Forces and potentials from energy bounds for ¹Σ⁺ and ³Σ⁺ in Li₂H₂⁶⁺ (line with spacings R, 3R/2 and R, R = 1.25 bohr)

Two electrons move in the continuum around fixed nuclei: Li(1), Li(2), H(1) and H(2) lie on a line in that order, with spacings R, 3R/2 and R, where R = 1.25. In atomic units Ĥ = h₁ + h₂ + 1/r₁₂, with h = −∇²/2 − 3/r_Li(1) − 3/r_Li(2) − 1/r_H(1) − 1/r_H(2). Energies omit the nuclear repulsion, 1/1.25 + 9/1.25 + 3/1.875 + 2·3/3.125 + 3/4.375 ≈ 12.206. The point group is C∞v, of whose rotations about the z axis only multiples of 45° are used to sort the states. In each of the sectors ¹Σ⁺ (totally symmetric) and ³Σ⁺, the levels are E₀ ≤ E₁ ≤ …, with each multiplet counted once. What does an enclosure of E₀ prove about the exact state?

Bounds are rounded outwards (lower ones and ρ down, upper ones up), and the factor 2λ + 2c − s is rounded up. Relative widths come from the printed numbers.

Certified lower bounds on the levels of h include −8.108 (1σ), −7.009 (2σ), −3.815 (3σ) and −3.213 (4σ). Their sums bound the levels of Ĥ, as the repulsion is positive. Bazley's projection, 1/r₁₂ ≥ (Q r₁₂ Q)⁻¹ with Q spanned by the pairs of 41 orbitals, restores part of it:

sector | some low configurations without repulsion | Bazley's E₀ ≥ | Bazley's E₁ ≥
¹Σ⁺ | (1σ)² −16.216, 1σ 2σ −15.117, (2σ)² −14.018 | −15.002 | −13.525
³Σ⁺ | 1σ 2σ −15.117, 1σ 3σ −11.923, 1σ 4σ −11.321 | −14.321 | −11.401

A normalized ψ of K correlated Gaussians has λ = ⟨Ĥ⟩ and r = (Ĥ − λ)ψ. Even with half its kinetic energy, h is certified to stay above −14.2. So with T the electrons' kinetic energy and any s > 0, Ĥ + c ≥ (T + s)/2 for c = 28.4 + s/2. Given ρ ≤ E₁ and μ ≥ ⟨r|(Ĥ + c)⁻¹|r⟩, the weighted Temple inequality bounds λ − E₀ by ε = μ(ρ + c)/(ρ − λ). Where Bazley's bound on E₀ is closer, ε is the distance to that. The part χ of ψ orthogonal to the exact state lies above ρ and has ⟨χ|Ĥ − E₀|χ⟩ ≤ ε, so ‖χ‖² ≤ b = ε/(ρ − λ) and ⟨χ|T|χ⟩ ≤ τ = 2ε + (2λ + 2c − s)b. By hydrogen's inequality ⟨χ|1/r|χ⟩ ≤ ‖χ‖‖∇χ‖, its 1/r₁₂ is at most √(bτ), and its Σ1/r over both electrons twice that. For an operator A ≥ 0, √⟨A⟩ obeys the triangle inequality, so the exact mean lies between the two values (√⟨ψ|A|ψ⟩ ± √⟨χ|A|χ⟩)², once the larger is divided by 1 − b. Each step is rounded outwards, with μ covering the rounding of λ, and each ± has one more unit in its last digit for the rounding of the root before it.

¹Σ⁺ has ρ = −13.525, s = 5 and c = 30.9. Some smaller bases give:

K | λ | μ | ε | b | τ | √(T in ψ) ± √τ | exact T
32 | −14.9076 | 0.00643 | 0.0809 | 0.0586 | 1.75 | 2.79 ± 1.34 | [2, 19]
64 | −14.90988 | 0.000764 | 0.00959 | 0.00693 | 0.207 | 2.791 ± 0.456 | [5.4, 10.7]
128 | −14.910157 | 5.41×10⁻⁵ | 0.000679 | 0.000491 | 0.0147 | 2.791 ± 0.123 | [7.1, 8.5]

At K = 256 (60 s), λ = −14.9101745 and μ = 5.74×10⁻⁶. Rounding up, ε = 0.0000720, b = 0.0000720/1.3851745 = 5.20×10⁻⁵, τ = 2·0.0000720 + 26.98·5.20×10⁻⁵ = 0.00155 and √(bτ) = 0.000284.

A | mean in ψ | its root ± √(bound in χ) | exact mean | relative width
T | 7.79204 | 2.7914 ± 0.0395 | [7.57, 8.02] | 5.8%
1/r₁₂ | 1.10972 | 1.0534 ± 0.0170 | [1.074, 1.146] | 6.5%
Σ1/r_Li(1) | 3.51552 | 1.8750 ± 0.0240 | [3.42, 3.61] | 5.4%
Σ1/r_Li(2) | 3.94950 | 1.9873 ± 0.0240 | [3.85, 4.05] | 5.1%
Σ1/r_H(1) | 0.86239 | 0.9286 ± 0.0240 | [0.818, 0.908] | 10%
Σ1/r_H(2) | 0.55449 | 0.7446 ± 0.0240 | [0.519, 0.591] | 13%

³Σ⁺ has ρ = −11.401, s = 5 and c = 30.9. Some smaller bases give:

K | λ | μ | ε | b | τ | √(T in ψ) ± √τ | exact T
32 | −14.2624 | 0.00274 | 0.0187 | 0.00654 | 0.223 | 3.115 ± 0.474 | [6.9, 13.0]
64 | −14.26354 | 0.000277 | 0.00189 | 0.000661 | 0.0225 | 3.115 ± 0.151 | [8.7, 10.7]
128 | −14.263648 | 2.53×10⁻⁵ | 0.000173 | 6.05×10⁻⁵ | 0.00206 | 3.1149 ± 0.0455 | [9.42, 9.99]

At K = 256 (61 s), λ = −14.2636568 and μ = 3.29×10⁻⁶. Rounding up, ε = 0.0000225, b = 0.0000225/2.8626568 = 7.86×10⁻⁶, τ = 2·0.0000225 + 28.28·7.86×10⁻⁶ = 0.000268 and √(bτ) = 4.59×10⁻⁵.

A | mean in ψ | its root ± √(bound in χ) | exact mean | relative width
T | 9.70282 | 3.1149 ± 0.0165 | [9.60, 9.81] | 2.2%
1/r₁₂ | 0.792073 | 0.88998 ± 0.00679 | [0.780, 0.805] | 3.2%
Σ1/r_Li(1) | 3.880605 | 1.96993 ± 0.00960 | [3.842, 3.919] | 2.0%
Σ1/r_Li(2) | 3.902450 | 1.97546 ± 0.00960 | [3.864, 3.941] | 2.0%
Σ1/r_H(1) | 0.858661 | 0.92664 ± 0.00960 | [0.840, 0.877] | 4.3%
Σ1/r_H(2) | 0.550720 | 0.74211 ± 0.00960 | [0.536, 0.566] | 5.4%

The total energy E is E₀ ∈ [λ − ε, λ] plus the centres' own [12.2057, 12.2058]. The virial theorem gives the force on a uniform stretch, −R dE/dR = E + ⟨T⟩:

state | E | E + ⟨T⟩ | dE/dR | the frame tends to
¹Σ⁺ | [−2.7046, −2.7043] | [4.8654, 5.3157] | [−4.26, −3.89] | expand
³Σ⁺ | [−2.0580, −2.0578] | [7.5420, 7.7522] | [−6.21, −6.03] | expand

The exact means are ordered (with overlapping ones in braces) as follows.
T: ¹Σ⁺ < ³Σ⁺
1/r₁₂: ³Σ⁺ < ¹Σ⁺
Σ1/r_Li(1): ¹Σ⁺ < ³Σ⁺
Σ1/r_Li(2): {¹Σ⁺, ³Σ⁺}
Σ1/r_H(1): {¹Σ⁺, ³Σ⁺}
Σ1/r_H(2): {¹Σ⁺, ³Σ⁺}